A quantum dot of 20 unit cubes in three layers

Layer 1:
· · · ·
A B · ·
C D E ·

Layer 2:
· F G ·
H I J K
L M N O

Layer 3:
· · · ·
P Q R ·
S T · ·

Layers are stacked along z, with x to the right and y up the page. Bound the lowest eigenvalue λ of the continuum −∇² in the union of A to T, with ψ = 0 on its surface. Which shared faces matter most to the lower bound?

Bounds are rounded outwards (lower ones down, upper ones up). Gaps and losses come from the printed bounds.

Enlarging the dot lowers λ, so the enclosing 4×3×3 box gives λ ≥ π²(1/16 + 1/9 + 1/9) ≥ 2.810. The ball of the same volume 20, with a radius just under 1.6839, lies lower too (Faber–Krahn), so λ ≥ π²/1.6839² ≥ 3.480. Along a wall-to-wall chord of length ℓ, the kinetic energy is at least π²/ℓ² per unit probability. Summed over the axis-parallel chords through a point, 1/ℓ² is 1/16 + 1/9 + 1/9 = 41/144 in I and M; 1/16 + 1/9 + 1/4 = 61/144 in H, J, L and N; 1/9 + 1/9 + 1/4 = 17/36 in C, D, P and Q; 1/9 + 1/4 + 1/4 = 11/18 in A, B, S and T; 1/16 + 1/4 + 1 = 21/16 in K and O; 1/9 + 1/4 + 1 = 49/36 in E, F, G and R. So λ ≥ 41π²/144 ≥ 2.810.

A plane section, which costs at least its own lowest level (certified separately), can replace two of the chords. Each cube then pays for its section and for the chord normal to it.

normal | sections and their lower bounds | a cheapest cube | λ ≥
x | BDFIMQT 3.26; ACHLPS 3.56; EGJNR 7.68; KO 12.33 | I: 3.26 + π²/16 | 3.87
y | ABHIJKPQR, CDELMNOST 2.69; FG 12.33 | I: 2.69 + π²/9 | 3.78
z | FGHIJKLMNO 2.28; ABCDE, PQRST 4.69 | H: 2.28 + π²/9 | 3.37

The inscribed 2×2×3 box ABCDHILMPQST gives λ ≤ 11π²/18 ≤ 6.032. A better trial state mixes the normalized ground states of four boxes, each extended by zero: u₁ on ABCDHILMPQST (2×2×3, level 6.032), u₂ on CDELMN (3×1×2, level 13.44), u₃ on FGIJMN (2×3×1, level 13.44) and u₄ on HIJPQR (3×1×2, level 13.44). Where they overlap, (∫uᵢuⱼ, ∫∇uᵢ·∇uⱼ) is (0.394, 1.84) for u₁u₂ and u₁u₄; (0.184, −0.0506) for u₁u₃; (0.174, 0.812) for u₂u₃; (0.348, 1.63) for u₃u₄. These are rounded to the safe side, and ψ = 10u₁ + u₂ + 2u₃ + u₄ has ∫ψ² ≥ 131.208 and ∫|∇ψ|² ≤ 765.184, so λ ≤ 5.832.

Hersch's method gives each shared face its own number p, and adds p∫ψ² over that face to the energy on one side and −p∫ψ² on the other, which changes nothing in total. Each cube then separates into intervals with these Robin coefficients at their ends (∞ at walls), and λ is at least the lowest cube's level. The table gives each interval's two coefficients and its ground state, with rounded constants and coordinates measured within the cube, and adds up the exact levels, each rounded down.

cube | x ends: ground state | y | z | level ≥
A | (∞, −0.5): sin(1.17x) | (0.2, ∞): sin(1.69(1−y)) | (∞, −0.7): sin(0.921z) | 1.35 + 2.85 + 0.84 = 5.04
B | (0.5, ∞): sin(1.84(1−x)) | (−0.1, ∞): sin(1.50(1−y)) | (∞, −1.2): sinh(0.790z) | 3.37 + 2.26 − 0.63 = 5.00
C | (∞, −0.3): sin(1.35x) | (∞, −0.2): sin(1.43y) | (∞, −0.6): sin(1.05z) | 1.82 + 2.05 + 1.10 = 4.97
D | (0.3, 1.7): cos(1.20x − 0.24) | (∞, 0.1): sin(1.63y) | (∞, −0.7): sin(0.921z) | 1.44 + 2.66 + 0.84 = 4.94
E | (−1.7, ∞): sinh(1.55(1−x)) | (∞, ∞): sin(πy) | (∞, −1.7): sinh(1.55z) | −2.42 + 9.86 − 2.42 = 5.02
F | (∞, 1.2): sin(2.09x) | (−3, ∞): sinh(2.98(1−y)) | (∞, ∞): sin(πz) | 4.37 − 8.91 + 9.86 = 5.32
G | (−1.2, ∞): sinh(0.790(1−x)) | (−2.1, ∞): sinh(2.03(1−y)) | (∞, ∞): sin(πz) | −0.63 − 4.12 + 9.86 = 5.11
H | (∞, −0.6): sin(1.05x) | (0.1, ∞): sin(1.63(1−y)) | (0.7, 0.7): cos(1.12z − 0.56) | 1.10 + 2.66 + 1.25 = 5.01
I | (0.6, 1.4): cos(1.27x − 0.44) | (0.1, 3): sin(1.25(1−y) + 0.40) | (1.2, 0.9): cos(1.33z − 0.73) | 1.62 + 1.57 + 1.76 = 4.95
J | (−1.4, 2.8): sinh(1.33(1−x) + 0.52) | (0.3, 2.1): sin(1.26(1−y) + 0.54) | (∞, 1.9): sin(2.27z) | −1.78 + 1.59 + 5.14 = 4.95
K | (−2.8, ∞): sinh(2.78(1−x)) | (0.5, ∞): sin(1.84(1−y)) | (∞, ∞): sin(πz) | −7.72 + 3.37 + 9.86 = 5.51
L | (∞, −0.3): sin(1.35x) | (∞, −0.1): sin(1.50y) | (0.6, 0.5): cos(1.00z − 0.54) | 1.82 + 2.26 + 1.00 = 5.08
M | (0.3, 1.4): cos(1.14x − 0.26) | (∞, −0.1): sin(1.50y) | (0.7, 0.9): cos(1.18z − 0.53) | 1.30 + 2.26 + 1.40 = 4.96
N | (−1.4, 2.5): sinh(1.34(1−x) + 0.60) | (∞, −0.3): sin(1.35y) | (1.7, ∞): sin(2.22(1−z)) | −1.81 + 1.82 + 4.94 = 4.95
O | (−2.5, ∞): sinh(2.46(1−x)) | (∞, −0.5): sin(1.17y) | (∞, ∞): sin(πz) | −6.08 + 1.35 + 9.86 = 5.13
P | (∞, −0.4): sin(1.26x) | (0.1, ∞): sin(1.63(1−y)) | (−0.7, ∞): sin(0.921(1−z)) | 1.59 + 2.66 + 0.84 = 5.09
Q | (0.4, 1.4): cos(1.19x − 0.32) | (0.5, ∞): sin(1.84(1−y)) | (−0.9, ∞): sin(0.542(1−z)) | 1.41 + 3.37 + 0.29 = 5.07
R | (−1.4, ∞): sinh(1.14(1−x)) | (∞, ∞): sin(πy) | (−1.9, ∞): sinh(1.80(1−z)) | −1.31 + 9.86 − 3.24 = 5.31
S | (∞, −0.5): sin(1.17x) | (∞, −0.1): sin(1.50y) | (−0.5, ∞): sin(1.17(1−z)) | 1.35 + 2.26 + 1.35 = 4.96
T | (0.5, ∞): sin(1.84(1−x)) | (∞, −0.5): sin(1.17y) | (−0.9, ∞): sin(0.542(1−z)) | 3.37 + 1.35 + 0.29 = 5.01

Hence λ ≥ 4.94, set by D, which beats the planes' 3.87. Subdividing tightens this. Each row below uses the optimal p on its grid for the lower bound, and Rayleigh–Ritz with piecewise triquadratic functions for the upper one. Graded parts grow as 1:3:5 from both ends.

parts per side | numbers p | functions | lower | upper | gap/upper | time
1 | 33 | 71 | 5.01 | 5.48 | 8.6% | 10 ms
2 equal | 372 | 887 | 5.13 | 5.40 | 5.0% | 50 ms
4 equal | 3408 | 8591 | 5.24 | 5.38 | 2.6% | 0.8 s
4 graded | 3408 | 8591 | 5.278 | 5.362 | 1.6% | 1.1 s
6 graded | 11988 | 30791 | 5.314 | 5.357 | 0.80% | 11 s

The undivided cubes give 5.011 with optimal p. Here one face at a time is held at p = 0, a plain Neumann cut, and the others are re-optimized.

face | size of its best p | λ ≥ | loss
F–I | 3.06 | 4.594 | 0.417
I–J | 1.37 | 4.771 | 0.240
B–I | 1.21 | 4.790 | 0.221
I–Q | 0.95 | 4.840 | 0.171
M–N | 1.47 | 4.851 | 0.160
J–R | 1.96 | 4.873 | 0.138
M–T | 0.89 | 4.920 | 0.091
H–I | 0.58 | 4.926 | 0.085
D–M | 0.70 | 4.942 | 0.069
E–N | 1.79 | 4.944 | 0.067
G–J | 2.09 | 4.957 | 0.054
Q–R | 1.42 | 4.957 | 0.054
D–E | 1.61 | 4.960 | 0.051
H–P | 0.65 | 4.983 | 0.028

No other face costs more than the last row.